The order of levels in a sextic potential in three dimensions

(a) A particle in three dimensions has H = −∇² + V with V = r⁶/4 + r⁴/4 − 2r² (ħ²/2m = 1). Let E(n, ℓ) be the level with n radial nodes and angular momentum ℓ ≥ 0. Place E(1, 1) among the nodeless levels E(0, ℓ).
(b) As in (a), with V = r⁶/4 + 4r⁴ − 2r².

Bounds are rounded outwards (lower ones down, upper ones up). Percentages come from the rounded numbers as printed.

(a) Sector ℓ = 1. Writing ψ = rYf(r), with Y a spherical harmonic, makes f a radial function in 5 dimensions, with ∇²f = f″ + 4f′/r and weight r⁴. The harmonic potential V₀ = 4r² has levels eₙ = 2(4n + 5). Since
  V − V₀ + 77/8 = r⁶/4 + r⁴/4 − 6r² + 77/8 = (r² − 5/2)²(r²/4 + 143/96) + (1/96)(r² − 11/2)² ≥ 0
min–max gives E(1, 1) ≥ 18 − 77/8 = 67/8.

Take φ = √r·e^(−5r²/4) and the orthogonal χ = (r² − 6/5)φ. Matrix elements are taken as (g, Hh) = ∫(g′h′ + Vgh). Averaging over the normalized φ², ⟨rⁿ⁺²⟩/⟨rⁿ⟩ = (n + 6)/5, so ⟨1/r²⟩ = 5/4, ⟨r²⟩ = 6/5, ⟨r⁴⟩ = 48/25, ⟨r⁶⟩ = 96/25, ⟨r⁸⟩ = 1152/125 and ⟨r¹⁰⟩ = 16128/625. Then
  (φ, Hφ) = ⟨r⁶/4 + r⁴/4 + 17r²/4 − 5/2 + 1/(4r²)⟩ = 24/25 + 12/25 + 51/10 − 5/2 + 5/16 = 1741/400
  (φ, Hχ) = ⟨r⁸/4 − r⁶/20 + 79r⁴/20 − 63r²/5 + 17/4 − 3/(10r²)⟩ = 288/125 − 24/125 + 948/125 − 378/25 + 17/4 − 3/8 = −1549/1000
  (χ, Hχ) = ⟨r¹⁰/4 − 7r⁸/20 + 401r⁶/100 − 1117r⁴/50 + 3037r²/100 − 33/5 + 9/(25r²)⟩ = 4032/625 − 2016/625 + 9624/625 − 26808/625 + 9111/250 − 33/5 + 9/20 = 15063/2500
  ‖χ‖² = ⟨r⁴ − 12r²/5 + 36/25⟩ = 48/25 − 72/25 + 36/25 = 12/25
The Ritz values solve (E − 1741/400)(E − 5021/400) = 2399401/480000, so E(0, 1) ≤ 3381/400 − √((41/10)² + 2399401/480000) < 3.79 and E(1, 1) ≤ 3381/400 + √((41/10)² + 2399401/480000) < 13.13.

Sector ℓ = 2, where ψ = r²f(r) times a harmonic and the weight is r⁶. The state f = e^(−ar²/2) has ⟨rⁿ⁺²⟩/⟨rⁿ⟩ = (n + 7)/(2a), and kinetic energy 7a/2. So ⟨H⟩ = 7a/2 + 693/(32a³) + 63/(16a²) − 7/a, which has a minimum near a = 1.97, and a = 2 gives E(0, 2) ≤ 7 + 693/256 + 63/64 − 7/2 = 1841/256 < 7.20.

Sector ℓ = 4, where ψ = r⁴f(r) times a harmonic and the weight is r¹⁰. Here H ≥ inf U with U = V + div W − W² and div W = W′ + 10W/r. For W = r³/3 + 4r/3,
  div W = 13r²/3 + 44/3 and W² = r⁶/9 + 8r⁴/9 + 16r²/9
  U = 5r⁶/36 − 23r⁴/36 + 5r²/9 + 44/3
  U − 85/6 = 5r⁶/36 − 23r⁴/36 + 5r²/9 + 1/2 = (5/36)r²(r² − 5/2)² + (1/18)(r² − 3)² + r²/48 ≥ 0
so E(0, 4) ≥ 85/6 > 14.16.

So E(0, 2) < E(1, 1) < E(0, 4), with 8.37 ≤ E(1, 1) ≤ 13.13, a width of 53% of its numerical height above E(0, 1). These bounds don't place E(0, 3). Numerically (uncertified), E(1, 1) ≈ 12.715, E(0, 1) ≈ 3.697, E(0, 2) ≈ 6.787, E(0, 3) ≈ 10.435 and E(0, 4) ≈ 14.562.

(b) Sector ℓ = 1. Writing ψ = rYf(r), with Y a spherical harmonic, makes f a radial function in 5 dimensions, with ∇²f = f″ + 4f′/r and weight r⁴. Let ξ = P exp(−∫W dr) have one node. States that vanish at ξ's node form a subspace of codimension one, on which Barta's argument works on each side, so E(1, 1) ≥ inf U with U = Hξ/ξ = V + div W − W² + (2WP′ − ∇²P)/P and div W = W′ + 4W/r. W is chosen to cancel the pole, and primes mean d/dr. Take P = r² − 5/6 and W = r³/2 + 31r/12. Then
  2WP′ − ∇²P = 2r⁴ + 31r²/3 − 10 = (2r² + 12)(r² − 5/6)
  V + div W − W² = 17r⁴/12 − 745r²/144 + 155/12
  U = 17r⁴/12 − 457r²/144 + 299/12
  U − 277/12 = 17r⁴/12 − 457r²/144 + 11/6 = (17/12)(r² − 9/8)² + r²/72 + 31/768 ≥ 0
so E(1, 1) ≥ 277/12 > 23.08.

Take φ = √r·e^(−2r²) and the orthogonal χ = (r² − 3/4)φ. Averaging over the normalized φ², ⟨rⁿ⁺²⟩/⟨rⁿ⟩ = (n + 6)/8, so ⟨1/r²⟩ = 2, ⟨r²⟩ = 3/4, ⟨r⁴⟩ = 3/4, ⟨r⁶⟩ = 15/16, ⟨r⁸⟩ = 45/32 and ⟨r¹⁰⟩ = 315/128. Then
  (φ, Hφ) = ⟨r⁶/4 + 4r⁴ + 14r² − 4 + 1/(4r²)⟩ = 15/64 + 3 + 21/2 − 4 + 1/2 = 655/64
  (φ, Hχ) = ⟨r⁸/4 + 61r⁶/16 + 11r⁴ − 45r²/2 + 17/4 − 3/(16r²)⟩ = 45/128 + 915/256 + 33/4 − 135/8 + 17/4 − 3/8 = −211/256
  (χ, Hχ) = ⟨r¹⁰/4 + 29r⁸/8 + 521r⁶/64 − 155r⁴/4 + 257r²/8 − 33/8 + 9/(64r²)⟩ = 315/512 + 1305/256 + 7815/1024 − 465/16 + 771/32 − 33/8 + 9/32 = 4641/1024
  ‖χ‖² = ⟨r⁴ − 3r²/2 + 9/16⟩ = 3/4 − 9/8 + 9/16 = 3/16
The Ritz values solve (E − 655/64)(E − 1547/64) = 44521/12288, so E(0, 1) ≤ 1101/64 − √((223/32)² + 44521/12288) < 9.98 and E(1, 1) ≤ 1101/64 + √((223/32)² + 44521/12288) < 24.43.

Sector ℓ = 3, where ψ = r³f(r) times a harmonic and the weight is r⁸. Take f = φ = r² e^(−5r²/2), so that f′/φ = 2/r − 5r. Averaging over the normalized φ², ⟨rⁿ⁺²⟩/⟨rⁿ⟩ = (n + 13)/10, so ⟨1/r²⟩ = 10/11, ⟨r²⟩ = 13/10, ⟨r⁴⟩ = 39/20 and ⟨r⁶⟩ = 663/200. Then
  kinetic = ⟨25r² − 20 + 4/r²⟩ = 65/2 − 20 + 40/11 = 355/22
  potential = ⟨r⁶/4 + 4r⁴ − 2r²⟩ = 663/800 + 39/5 − 13/5 = 4823/800
and E(0, 3) ≤ 355/22 + 4823/800 = 195053/8800 < 22.17.

Sector ℓ = 4, where ψ = r⁴f(r) times a harmonic and the weight is r¹⁰. Here H ≥ inf U with U = V + div W − W² and div W = W′ + 10W/r. For W = 7r/2,
  div W = 77/2 and W² = 49r²/4
  U = r⁶/4 + 4r⁴ − 57r²/4 + 77/2
  U − 215/8 = r⁶/4 + 4r⁴ − 57r²/4 + 93/8 = (r² − 3/2)²(r²/4 + 125/32) + (27/32)(r² − 11/6)² ≥ 0
so E(0, 4) ≥ 215/8 > 26.87.

So E(0, 3) < E(1, 1) < E(0, 4), with 23.08 ≤ E(1, 1) ≤ 24.43, a width of 9.5% of its numerical height above E(0, 1). Numerically (uncertified), E(1, 1) ≈ 24.180, E(0, 1) ≈ 9.909, E(0, 3) ≈ 21.964 and E(0, 4) ≈ 28.877.